Levels of a power-law potential, bounded by its classical partition function

In the continuum in three dimensions, H = −∇² + V(r) (ħ = 1, mass ½), with V(r) = r^(1/8). Bound the lowest level E for ℓ = 0, 1, 2, 3, 4, 6 and 10, from integrals of the Boltzmann factor e^(−tV). Errors, in brackets, are relative to the kinetic energy.

Bounds are rounded outwards (lower ones down, upper ones up). Errors come from the printed numbers, unless stated otherwise.

Dividing out r^ℓ makes each of these levels a ground state in D = 3 + 2ℓ dimensions. There the classical partition function is Z = cJ/t^(D/2), with J = ∫r^(D−1) e^(−tV) dr and c = 2^(1−D)/Γ(D/2). Golden–Thompson gives e^(−tE) ≤ Z for every t (Symanzik's bound). One can instead bound the kinetic energy by the density's entropy (log-Sobolev), and then use Gibbs' variational principle. That raises the bound to E ≥ (D ln(e/2) − ln Z)/t, which is exact for an oscillator. For comparison, Hardy's inequality gives E ≥ min[V + 0.25(D − 2)²/r²]. From above, ψ = e^(−tV/2) has the energy ⟨V⟩ + 0.25t²⟨V′²⟩, where V′ = 0.125/r^(7/8). Integrals are enclosed in interval arithmetic, and errors are measured from the middle of a validated node count's interval.

For ℓ = 0, D = 3, c = 1/(2√π), J = 8Γ(24)/t²⁴ and 1.28287 < E < 1.28288, with a kinetic energy near 0.0755.
- Hardy's inequality gives the minimum of V + 0.25/r², at r ≈ 1.9, so E ≥ 1.1527 (172%).
- Symanzik, at t = 21: J ≈ 3.822×10⁻⁹ and ln Z ≈ −25.215, so E ≥ 1.2007 (109%).
- Log-Sobolev, at t = 20: J ≈ 1.23272×10⁻⁸, so tE is at least about 0.92056 + 23.97057, and E ≥ 1.2445 (51%). Numerically, Gibbs' step causes 92% of the unrounded error.
- The trial state, at t = 14: ⟨V⟩ ≈ 1.7143 and ⟨V′²⟩ ≈ 0.00243714, so E ≤ 1.834 (730%).

The log-Sobolev bound in the other sectors:
ℓ | c | t | J | ln Z | lower
1 | 1/(12√π) | 31 | 3.61582×10⁻¹³ | −40.29053 | 1.3491 (32%)
2 | 1/(120√π) | 42 | 1.27295×10⁻¹⁷ | −57.34431 | 1.4164 (23%)
3 | 1/(1680√π) | 52 | 1.90771×10⁻²¹ | −73.48789 | 1.4663 (18%)
4 | 1/(30240√π) | 62 | 3.13648×10⁻²⁵ | −90.01005 | 1.5062 (15%)
6 | 1/(17297280√π) | 81 | 4.27662×10⁻³² | −122.42635 | 1.5682 (11%)
10 | 1/(28158588057600√π) | 120 | 2.61164×10⁻⁴⁶ | −191.55633 | 1.6551 (7.5%)

The other two lower bounds, the trial state's upper bound, and the true level with its uncertified kinetic energy:
ℓ | Hardy | Symanzik | trial state | E between | ⟨T⟩
1 | 1.3118 (78%) | 1.3014 (91%) | 1.668 (362%) | 1.37487 and 1.37488 | 0.0809
2 | 1.3930 (51%) | 1.3661 (83%) | 1.638 (239%) | 1.43588 and 1.43589 | 0.0845
3 | 1.4493 (38%) | 1.4143 (78%) | 1.638 (179%) | 1.48209 and 1.48210 | 0.0872
4 | 1.4928 (30%) | 1.4527 (75%) | 1.647 (143%) | 1.51951 and 1.51952 | 0.0894
6 | 1.5588 (21%) | 1.5126 (71%) | 1.6729 (102%) | 1.57848 and 1.57849 | 0.0929
10 | 1.6492 (13%) | 1.5963 (68%) | 1.7257 (65%) | 1.66239 and 1.66240 | 0.0978

Hardy beats Symanzik for ℓ = 1, 2, 3, 4, 6 and 10, but never beats log-Sobolev here.